Relaxation rate of a facilitated spin chain

In equilibrium the sites of an infinite chain independently hold 0 or 1, with probabilities 1/2 and 1/2. Site i is redrawn at rate 1 if at least one of the sets {i − 1, i + 1}, {i − 1, i + 2} and {i + 2, i + 3} holds only 1's, and is frozen otherwise. Bound the generator's gap Δ.

All bounds are rounded outwards (lower ones down, upper ones up). The percentage after “at least” comes from the printed bounds, and is rounded down.

Minus the generator is H = Σhᵢ, where hᵢ = g(1 − average over site i), and the rate g depends on the context, which is written with a dot for that site. A site with 111 on its right is always mobile, so that string can spread to free any site, and only constants are invariant.

On 2 free sites (in parentheses) between fixed ones, the nonzero blocks of H are
0(00,01)011 (and 6 more with this spectrum): [[1,−1], [−1,1]]/2, eigenvalues 0, 1
0(00,01,10,11)110 (and 4 more with this spectrum): [[1,0,−1,0], [0,1,0,−1], [−1,0,2,−1], [0,−1,−1,2]]/2, characteristic polynomial x(x − 1)(2x² − 4x + 1), eigenvalues 0, (2 − √2)/2, 1, (2 + √2)/2
0(00,01,10,11)111 (and 1 more with this spectrum): [[2,−1,−1,0], [−1,2,0,−1], [−1,0,2,−1], [0,−1,−1,2]]/2, eigenvalues 0, 1 (×2), 2
1(01,10,11)010: [[1,0,−1], [0,1,−1], [−1,−1,2]]/2, eigenvalues 0, 1/2, 3/2

On 3 free sites, the slowest blocks of H are
0(000,001,010,011,100,101,110,111)110: [[1,0,−1,0,0,0,0,0], [0,2,0,−1,0,−1,0,0], [−1,0,2,−1,0,0,0,0], [0,−1,−1,3,0,0,0,−1], [0,0,0,0,1,0,−1,0], [0,−1,0,0,0,2,0,−1], [0,0,0,0,−1,0,2,−1], [0,0,0,−1,0,−1,−1,3]]/2, characteristic polynomial x(x − 1)²(2x² − 4x + 1)(2x³ − 8x² + 8x − 1), eigenvalues 0, 0.145, (2 − √2)/2, 1 (×2), 1.40, …
1(000,001,010,011,100,101,110,111)011: [[1,−1,0,0,0,0,0,0], [−1,2,0,0,0,−1,0,0], [0,0,2,−1,0,0,−1,0], [0,0,−1,2,0,0,0,−1], [0,0,0,0,1,−1,0,0], [0,−1,0,0,−1,3,0,−1], [0,0,−1,0,0,0,2,−1], [0,0,0,−1,0,−1,−1,3]]/2, characteristic polynomial x(x − 1)²(4x² − 8x + 1)(4x³ − 16x² + 17x − 4), eigenvalues 0, (2 − √3)/2, 0.329, 1 (×2), 1.26, …

Upper bounds. A test function Σₓe^(ikx)uₓ gives Δ ≤ f/S, its Dirichlet form over its variance, per site. Below, [w] is 1 where the string w occurs and 0 elsewhere. For u = [000000] at k = 0, f sums probability × rate × |change|² over one direction of each move that contributes: 00000(1→0)011 1/512 × 1/2 × 4; 00000(1→0)111 1/512 × 1/2 × 1; 10000(1→0)011 1/512 × 1/2 × 1. S is the Fourier sum of the covariances at all distances. The best few distinct bounds from each length of string, with k the best multiple of π/2 or π/3 for each u:
u | mean | covariance at distance 0, 1, … | k | S | f | Δ ≤
[0] | 1/2 | 1/4 | 0 | 1/4 | 1/8 | 1/2
[00] | 1/4 | 3/16, 1/16 | 0 | 5/16 | 7/64 | 7/20
[01] | 1/4 | 3/16, −1/16 | π | 5/16 | 9/64 | 9/20
[000] | 1/8 | 7/64, 3/64, 1/64 | 0 | 15/64 | 3/64 | 1/5
[100] | 1/8 | 7/64, −1/64, −1/64 | π/2 | 9/64 | 3/64 | 1/3
[0000] | 1/16 | 15/256, 7/256, 3/256, 1/256 | 0 | 37/256 | 3/128 | 6/37
[00000] | 1/32 | 31/1024, 15/1024, 7/1024, 3/1024, … | 0 | 83/1024 | 3/256 | 12/83
[000000] | 1/64 | 63/4096, 31/4096, 15/4096, 7/4096, … | 0 | 177/4096 | 3/512 | 8/59
Optimizing u on 2, 3, 7, 9 sites (2, 4, 64, 256 parameters, 0.4 s) gives Δ ≤ 0.345, 0.178, 0.0652, 0.0536 at k = 0.

Lower bounds. Let εₘ be the least nonzero level of m consecutive terms with the worst fixed boundary. Terms more than 3 apart commute, so their products are ≥ 0, and ‖h‖ ≤ 1. Squaring the block and adding its translates, as Knabe did, then gives Δ ≥ (mεₘ − 3²)/(m − 3), which no length below makes positive. More flexibly, a semidefinite program makes Σᵢⱼhᵢhⱼ/(m − |i − j|) − γΣhᵢ/m + Y⊗1 − 1⊗Y ≥ 0 on the block, where Y acts on the excited states of m − 1 terms, within each class of strings that they connect. Over all translates Y cancels and only distant products are missing, so H² ≥ γH and Δ ≥ γ.
m | largest matrix | εₘ ≥ | that boundary | unknowns in Y | γ | seconds
4 | 16 | 0.0864 | 0…011 | 267 | fails (≈ −0.31) | 0.1
5 | 32 | 0.0724 | 0…011 | 1239 | fails (≈ −0.11) | 0.8
6 | 64 | 0.0832 | 0…110 | 5192 | fails (≈ −0.00064) | 23
7 | 128 | 0.0728 | 0…110 | – | not run | 0.09
8 | 256 | 0.0644 | 0…110 | – | not run | 0.3

So Δ ≤ 0.0536, and none of these lower bounds is positive. The level ε₈ exceeds Δ by at least 20%.